Dicke model of 20 qubits with a diamagnetic term

N = 20 qubits with Pauli matrices X, Y, Z couple to an untruncated mode through q = a + a† and y = ΣXᵢ/√N. In units of a's quantum,
H = a†a + 0.125ΣZᵢ + 0.25q² + 0.4qy.
Enclose the ground energy E over all spin sectors, and ⟨q²⟩.

Bounds are rounded outwards (lower ones down, upper ones up), and product states' energies are rounded up. Gaps come from the printed numbers.

With |A|² = A†A, a†a = |a − a†|²/4 + q²/4 − 1/2, so the commuting coordinates x = (q, y) have the potential xᵀKx/4, with K = [2, 0.8; 0.8, 0]. The qubits' splitting is Δ = 0.25. If their total spin were an oscillator (Holstein–Primakoff), the squared frequencies would be the eigenvalues of diag(1, 0.25)(K + diag(0, 0.25)), so z² − 2.0625z − 0.035 = 0 and z ≈ −0.0168, 2.08. A negative root means that ⟨X⟩ = 0 is unstable at large N, so there is no estimate. A product state with ⟨X⟩ = 0.624, and each mode in its best Gaussian state, gives E ≤ −2.3694. Ritz's method on 1701 permutation-symmetric states about ⟨X⟩ = 0 gives E ≤ −2.4412, a gain of C ≈ 0.0718.

From below, subtract |A|²/4 for one operator A on each mode and each qubit, as if the ground state were a Gaussian in x.
For a: A = (a − a†) + 1.39q + 0.55y. Its commutator leaves (1.39 − 1)/2 = 0.195.
For a qubit: A = −icY + 0.57(X − y/√20) + (0.21q + 0.13y)/√20. Its own X has the weight 0.57 + (0.13 − 0.57)/20 = 0.548, so c = 0.25/0.548 ≈ 0.456204 makes the commutator supply 0.125Z. In the sum over the group, Σ(X − y/√N)² = N − y² and its cross terms cancel, so the group costs 20(c² + 0.57²)/4 ≤ 2.6652.
Let W's rows be the linear forms in x that end each A. What is left of K is
K + diag(0, 0.57²) − WᵀW = [0.0238, 0.0082; 0.0082, 0.0055].
That is positive semidefinite, with the nonzero pivots 0.024, 0.0027, so E ≥ 0.195 − 2.6652 = −2.4702.

With more digits, and with parts of W left out:
restriction | lower bound | gap/C | time
no x in the mode's A (adiabatic) | −3.077 | 8.9 | 10 ms
W diagonal | −3.023 | 8.1 | 10 ms
no q in the qubits' A | −2.470 | 0.40 | 10 ms
no y in the mode's A | −2.933 | 6.8 | 10 ms
no restriction | −2.4609 | 0.27 | 10 ms

Re-optimized squares give H + 0.05q² ≥ −2.3828 and H − 0.05q² ≥ −2.5704. Subtracting E ≤ −2.4412 and dividing shows 1.168 ≤ ⟨q²⟩ ≤ 2.584 in the ground state, where a's vacuum has 1.

With one thing changed, and C taken afresh in each row:
change | product state's ⟨X⟩ | its energy | oscillator estimate | E | gap/C
mode–qubit couplings × 0.25 | 0 | −2.2928932 | −2.2972420 | [−2.2972372, −2.2972367] | 1.2e-4
× 0.5 | 0 | −2.2928932 | −2.3117357 | [−2.3116176, −2.3116086] | 4.8e-4
× 0.75 | 0 | −2.29289 | −2.34451 | [−2.34294, −2.34269] | 0.0050
× 1.5 | 0.938 | −3.826 | unstable | [−3.872, −3.842] | 1.9
× 2 | 0.981 | −6.4370 | unstable | [−6.4629, −6.4438] | 2.8
each N × 4 | 0.624 | −10.099 | unstable | [−10.191, −10.151] | 0.77
each N × 20 | 0.624 | −51.324 | unstable | [−51.416, −51.374] | 0.84